Spectral gap of a quantum graph with eleven vertices and eleven wires

The wires are AC, BE, CI, DF, DJ, FG, FK of length 1; AB, AH, BC, BD of length 3. The Hamiltonian is −d²/dx², with ψ continuous and outgoing slopes that add up to zero at each vertex, so λ₁ = 0. Bound the gap λ₂. Which wire's length matters most?

Bounds are rounded outwards (lower ones down, upper ones up). Percentages and ratios come from the printed bounds.

Cutting AH, BD, BE, CI, DF, DJ, FG or FK disconnects the graph, so rearrangement compares it only with an interval of the same length 19 (Nicaise): λ₂ ≥ π²/361 ≥ 0.0273.

From above, take ψ linear on each wire, with A = −6, B = −1, C = −6, D = 10, E = −1, F = 12, G = 12, H = −9, I = −6, J = 10, K = 12.

wire | ℓ | ∫ψ′² | ∫ψ | ∫ψ²
AB | 3 | 25/3 | −21/2 | 43
AC | 1 | 0 | −6 | 36
AH | 3 | 3 | −45/2 | 171
BC | 3 | 25/3 | −21/2 | 43
BD | 3 | 121/3 | 27/2 | 91
BE | 1 | 0 | −1 | 1
CI | 1 | 0 | −6 | 36
DF | 1 | 4 | 11 | 364/3
DJ | 1 | 0 | 10 | 100
FG | 1 | 0 | 12 | 144
FK | 1 | 0 | 12 | 144
all | 19 | 64 | 2 | 2791/3

With its mean removed, λ₂ ≤ 64/(2791/3 − 2²/19) = 3648/53017 ≤ 0.06881.

On all such functions, ∫ψ′² − 0.066∫ψ² has the diagonal (1.513, 1.78, 2.223, 2.223, 0.978, 2.934, 0.978, 0.2673, 0.978, 0.978, 0.978) and the off-diagonals −1.011 for ℓ = 1 and −0.3663 for ℓ = 3. Of its pivots 1.51, 1.69, 1.33, 2.13, 0.242, 2.39, 0.551, 0.034, −4.58, 0.388, 0.012, one is negative, so these functions' gap exceeds 0.066. The rest of a general ψ vanishes at the vertices, adds its energy without a cross term, and costs at least π²/9. By Cauchy–Schwarz, 1/λ₂ ≤ 1/0.066 + 9/π², so λ₂ ≥ 0.06225. Dividing the wires into equal elements, the same two arguments give:

length | nodes | lower | upper | width/upper | time
1 | 19 | 0.06636 | 0.06682 | 0.69% | 2 ms
1/2 | 38 | 0.06642 | 0.06654 | 0.18% | 3 ms
1/4 | 76 | 0.066439 | 0.066468 | 0.044% | 6 ms
1/8 | 152 | 0.0664432 | 0.0664503 | 0.011% | 20 ms

On a wire of length ℓ, a solution of energy k² is fixed by its end values, which allows an exact count. The number of levels below k² is Σ⌊kℓ/π⌋ plus the number of negative Gaussian pivots of the vertex matrix with diagonal Σ cot kℓ and off-diagonals −1/sin kℓ.

Here every kℓ is below π, so only the pivots count.

k | pivots, A to K | count
0.25776 | 5.84, 6.52, 5.10, 8.24, 0.901, 9.26, 2.13, 0.063, −41.9, 1.49, 0.00011 | 1
0.25777 | 5.84, 6.52, 5.10, 8.24, 0.900, 9.26, 2.13, 0.063, −42.0, 1.49, −2.1×10⁻⁵ | 2

The count alone gives 0.0664402 ≤ λ₂ ≤ 0.0664454, and its lower bound is 2.4 times the first one. The elements' best lower bound is sharper, so in all 0.0664432 ≤ λ₂ ≤ 0.0664454.

Shortening a wire cannot lower λ₂. Here each in turn loses a length of 1/2.

wire | trial ψ at its vertices | new λ₂ ≥ | new λ₂ ≤ | change of midpoint
BD | −1, 10 | 0.075281 | 0.075282 | +13%
AB | −6, −1 | 0.068760 | 0.068761 | +3.5%
BC | −1, −6 | 0.068325 | 0.068326 | +2.8%
AH | −6, −9 | 0.068997 | 0.068998 | +3.8%
DF | 10, 12 | 0.072995 | 0.072996 | +9.9%
AC | −6, −6 | 0.067904 | 0.067905 | +2.2%
BE | −1, −1 | 0.066486 | 0.066487 | +0.06%
CI | −6, −6 | 0.067647 | 0.067648 | +1.8%
DJ | 10, 10 | 0.070178 | 0.070179 | +5.6%
FG | 12, 12 | 0.071946 | 0.071947 | +8.3%
FK | 12, 12 | 0.071946 | 0.071947 | +8.3%

Among these, the largest rise is 13%, for BD.